Moments of a positive wave function for a quadratic-plus-sextic potential in two dimensions

(a) A particle in two dimensions has H = −∇² + V with V = r⁶/4 − r² (ħ²/2m = 1). E₀ is its lowest energy. Enclose E₀ by the method of Handy and Bessis, with no trial state.
(b) As in (a), with V = r⁶ − r².

Bounds are rounded outwards (lower ones down, upper ones up). Gaps and percentages come from the rounded numbers as printed.

(a) The ground state has no node, so work among radial states. Here ∇²ψ = ψ″ + ψ′/r, with weight r.

The lowest eigenfunction ψ is positive, so μₙ = (r²ⁿ e^(−r⁴/8), ψ) are moments of a positive measure; set μ₀ = 1. Moving H onto the test function gives Eμₙ = (H(r²ⁿ e^(−r⁴/8)), ψ), which fixes each next moment.

Eμ₀ = μ₁ gives μ₁ = E. Now μ₁ ≥ 0, that is E ≥ 0.

Eμ₁ = 3μ₂ − 4μ₀ gives μ₂ = (E² + 4)/3. By Cauchy–Schwarz, μ₀μ₂ − μ₁² ≥ 0, that is 2 − E² ≥ 0. Its real zeros are near −1.41 and 1.4142. It is negative for E ≥ 1.42, so E₀ < 1.42.

Eμ₂ = 5μ₃ − 16μ₁ gives μ₃ = (E³ + 52E)/15. By Cauchy–Schwarz, μ₁μ₃ − μ₂² ≥ 0, that is −E⁴ + 58E² − 40 ≥ 0. Its real zeros are near −7.57, −0.835, 0.8355 and 7.57. It is negative on [0, 0.83], so E₀ > 0.83.

Eμ₃ = 7μ₄ − 36μ₂ gives μ₄ = (E⁴ + 232E² + 720)/105. By Cauchy–Schwarz, μ₂μ₄ − μ₃² ≥ 0, that is −E⁶ + 226E⁴ − 5344E² + 7200 ≥ 0. Its real zeros are near −14.1, −5.02, −1.20, 1.1974, 5.02 and 14.1. It is negative on [1.2, 1.42], so E₀ < 1.2.

So 0.83 ≤ E₀ ≤ 1.20, a gap of 21% of the zero-point energy (1.78). Numerically (uncertified) E₀ ≈ 1.015. On the same scale the lower bounds 0.00 and 0.83 miss it by 57% and 10%, and the upper bounds 1.42 and 1.20 by 23% and 10%.

(b) The lowest eigenfunction ψ is positive, so μₙ = (r²ⁿ e^(−r⁴/4), ψ) are moments of a positive measure; set μ₀ = 1. Moving H onto the test function gives Eμₙ = (H(r²ⁿ e^(−r⁴/4)), ψ), which fixes each next moment.

Eμ₀ = 3μ₁ gives μ₁ = E/3. Now μ₁ ≥ 0, that is E ≥ 0.

Eμ₁ = 7μ₂ − 4μ₀ gives μ₂ = (E² + 12)/21. By Cauchy–Schwarz, μ₀μ₂ − μ₁² ≥ 0, that is 9 − E² ≥ 0. Its real zeros are near −3.00 and 3.0000. It is negative for E ≥ 3.01, so E₀ < 3.01.

Eμ₂ = 11μ₃ − 16μ₁ gives μ₃ = (E³ + 124E)/231. By Cauchy–Schwarz, μ₁μ₃ − μ₂² ≥ 0, that is −E⁴ + 151E² − 396 ≥ 0. Its real zeros are near −12.2, −1.63, 1.6339 and 12.2. It is negative on [0, 1.63], so E₀ > 1.63.

Eμ₃ = 15μ₄ − 36μ₂ gives μ₄ = (E⁴ + 520E² + 4752)/3465. By Cauchy–Schwarz, μ₂μ₄ − μ₃² ≥ 0, that is −E⁶ + 533E⁴ − 27432E² + 156816 ≥ 0. Its real zeros are near −21.8, −7.10, −2.56, 2.5567, 7.10 and 21.8. It is negative on [2.56, 3.01], so E₀ < 2.56.

So 1.63 ≤ E₀ ≤ 2.56, a gap of 38% of the zero-point energy (2.43). Numerically (uncertified) E₀ ≈ 2.050. On the same scale the lower bounds 0.00 and 1.63 miss it by 84% and 17%, and the upper bounds 3.01 and 2.56 by 40% and 21%.